Testing a bound from the variance for a hindered plane rotor

A plane rotor has H = −d²/dθ² + V with V = −(1/20) cos θ − 2 cos 3θ, on 2π-periodic functions and in units of its rotational constant. E₀ is its lowest energy among states odd in θ. Writing ψ = f(θ) sin θ turns H into −∇² + V on f, where ∇²f = f″ + 2f′ cot θ, with weight sin²θ, and V gains the constant 1. With c = cos θ ∈ [−1, 1] and the constant 1 included, V = −8c³ + 119c/20 + 1. The state f = 1 + c/4 has mean energy η and variance σ². Let C = η − σ²/3, which is Temple's formula with the free problem's first spacing. Prove or refute the claim E₀ ≥ C.

Bounds are rounded outwards (lower ones down, upper ones up), energy variances are rounded up, and in the proof C is rounded towards E₀. Gaps and percentages come from the rounded numbers as printed.

For f = 1 + c/4, (H − 1)f = −2c⁴ − 8c³ + 119c²/80 + 67c/10. Averaging over the normalized measure, ⟨cⁿ⁺²⟩/⟨cⁿ⟩ = (n + 1)/(n + 4) and odd moments vanish, so ⟨c²⟩ = 1/4, ⟨c⁴⟩ = 1/8, ⟨c⁶⟩ = 5/64 and ⟨c⁸⟩ = 7/128. Then
  ‖f‖² = ⟨c²/16 + c/2 + 1⟩ = 1/64 + 1 = 65/64
  (f, (H − 1)f) = ⟨−c⁵/2 − 4c⁴ − 2441c³/320 + 253c²/80 + 67c/10⟩ = −1/2 + 253/320 = 93/320
  ‖(H − 1)f‖² = ⟨4c⁸ + 32c⁷ + 1161c⁶/20 − 253c⁵/5 − 671919c⁴/6400 + 7973c³/400 + 4489c²/100⟩ = 7/32 + 1161/256 − 671919/51200 + 4489/400 = 146073/51200
so η = 1 + (93/320)/(65/64) = 418/325 and σ² = (146073/51200)/(65/64) − (93/325)² < 2.73. Exactly, σ² = 9217977/3380000, so C = 418/325 − (9217977/3380000)/3 < 0.378. Temple's inequality would need a proof that the rest of the spectrum in this sector lies above 418/325 + 3 = 1393/325.

For real W(θ), integrating ‖f′ + Wf‖² by parts gives H = A†A + U, with A = d/dθ + W and U = V + div W − W², where div W = W′ + 2W cot θ. As A†A ≥ 0, E₀ ≥ inf U, and a number lies under U if the difference can be written with no negative term. With W = (bc² + a) sin θ, U = b²c⁶ + (2ab − b²)c⁴ + (5b − 8)c³ + (a² − 2ab)c² + (3a − 2b + 119/20)c + 1 − a², and inf U is largest near a = −0.677 and b = 1.51. For W = (3c²/2 − 7/10) sin θ,
  div W = 15c³/2 − 51c/10 and W² = −9c⁶/4 + 87c⁴/20 − 259c²/100 + 49/100
  U = 9c⁶/4 − 87c⁴/20 − c³/2 + 259c²/100 + 17c/20 + 51/100
  U − 5/12 = (c + 1/6)²[(9/4)(c² − c/6 − 7/8)² + (c + 1)(259/480 − 23c/80) + 8099/57600] + (343c/14400 + 13783/518400) ≥ 0
so E₀ ≥ 5/12 > 0.416. That exceeds C, so the claim is true here.

Upper bound. The mean energy of any trial state is at least E₀. Take f = 1 − c/2, so that f′ = (1/2) sin θ. Averaging over the normalized measure, ⟨cⁿ⁺²⟩/⟨cⁿ⟩ = (n + 1)/(n + 4) and odd moments vanish, so ⟨c²⟩ = 1/4 and ⟨c⁴⟩ = 1/8. Then
  norm = ⟨c²/4 − c + 1⟩ = 1/16 + 1 = 17/16
  kinetic = ⟨−c²/4 + 1/4⟩ = −1/16 + 1/4 = 3/16
  potential = ⟨−2c⁵ + 8c⁴ − 521c³/80 − 57c²/10 + 99c/20 + 1⟩ = 1 − 57/40 + 1 = 23/40
and E₀ ≤ (3/16 + 23/40)/(17/16) = 61/85 < 0.718.

So 0.416 ≤ E₀ ≤ 0.718, a gap of 11% of the height above the bottom of the well (2.70). Numerically (uncertified) E₀ ≈ 0.6477. On the same scale the lower bound misses it by 8.6%, and the upper by 2.6%. C ≈ 0.3771 lies below the numerical E₀ by 10% of that scale. The next level in this sector is near 4.24, against η ≈ 1.29.